An electron in an island with two mirror planes and 9 facets

In nm, the crystal is cut out by z ≥ 0, x ≤ 2, y ≤ 2, x + z ≤ 4 and y + 2z ≤ 6, with their images under sign changes of x and y. Bound the lowest eigenvalue λ of the continuum −∇² with hard walls, and the confinement energy 38.1λ/m meV for an effective mass of m = 0.1 electron masses.

Bounds are rounded outwards (lower ones down, upper ones up). Gaps, percentages and energies in meV come from the printed bounds.

facet | copies | corners | area | distance from (0, 0, 3/2) | copies×area/distance
z = 0 | 1 | (−2, −2, 0), (2, −2, 0), (2, 2, 0), (−2, 2, 0) | 16 | 3/2 | 32/3
x = 2 | 2 | (2, −2, 0), (2, 2, 0), (2, 2, 2), (2, −2, 2) | 8 | 2 | 8
y = 2 | 2 | (−2, 2, 0), (−2, 2, 2), (2, 2, 2), (2, 2, 0) | 8 | 2 | 8
x + z = 4 | 2 | (2, −2, 2), (2, 2, 2), (1, 0, 3) | 2√2 | 5√2/4 | 16/5
y + 2z = 6 | 2 | (−1, 0, 3), (1, 0, 3), (2, 2, 2), (−2, 2, 2) | 3√5 | 3√5/5 | 10

The volume is 8 + 32/3 + 32/3 + 10/3 + 6 = 116/3, and a ball of that volume has a lower level (Faber–Krahn), so λ ≥ 2.242. A trial state that is constant on scaled copies of the surface gives λ ≤ π²Σ(area/distance)/(3×volume) ≈ π²×39.867/(3×38.667), at most 3.392.

The section at height z has the area S = 16 for 0 ≤ z ≤ 2 and 96 − 56z + 8z² for 2 ≤ z ≤ 3. By Faber–Krahn in the plane it costs at least V = (2.4048255…)²π/S, so the lowest level of −f″ + Vf is a lower bound. With each slab's least V, integrate −f″ + Vf = 2.32f downwards from f(3) = 0:

down to z | largest S | V ≥ | −f′/f
2.8 | 1.920 | 9.46 | 5.47
2.6 | 4.480 | 4.05 | 2.81
2.4 | 7.680 | 2.36 | 1.80
2.2 | 11.52 | 1.57 | 1.21
2 | 16.00 | 1.13 | 0.777
1.8 | 16.00 | 1.13 | 0.462
1.6 | 16.00 | 1.13 | 0.202
1.4 | 16.00 | 1.13 | −0.039
1.2 | 16.00 | 1.13 | −0.283
1 | 16.00 | 1.13 | −0.557
0.8 | 16.00 | 1.13 | −0.900
0.6 | 16.00 | 1.13 | −1.40
0.4 | 16.00 | 1.13 | −2.29
0.2 | 16.00 | 1.13 | −4.74
0 | 16.00 | 1.13 | −133

With no node, λ ≥ 2.32. Among states even under x → −x and y → −y, Liu's Crouzeix–Raviart bound (9900 faces) puts the first two levels above 2.48 and 5.53. Given the second, Lehmann–Goerisch turns each Ritz upper bound into a lower one, here with polynomials on 48 tetrahedra:

degree | functions | lower | upper | gap/upper | time
2 | 58 | 2.62 | 2.79 | 6.1% | 10 ms
3 | 201 | 2.6993 | 2.7044 | 0.19% | 20 ms
4 | 484 | 2.70157 | 2.70220 | 0.023% | 50 ms
6 | 1662 | 2.701880 | 2.701955 | 0.0028% | 0.2 s

With 2.701880 ≤ λ ≤ 2.701955, the energy is 1029.41 to 1029.45 meV, of which Faber–Krahn proves 83% and the slices 86%. The lowest level that is odd under x → −x lies in [4.6212, 4.6237], by the same method, so it is 731.23 to 732.22 meV higher. The lowest level that is odd under y → −y lies in [4.7726, 4.7741], by the same method, so it is 788.91 to 789.52 meV higher.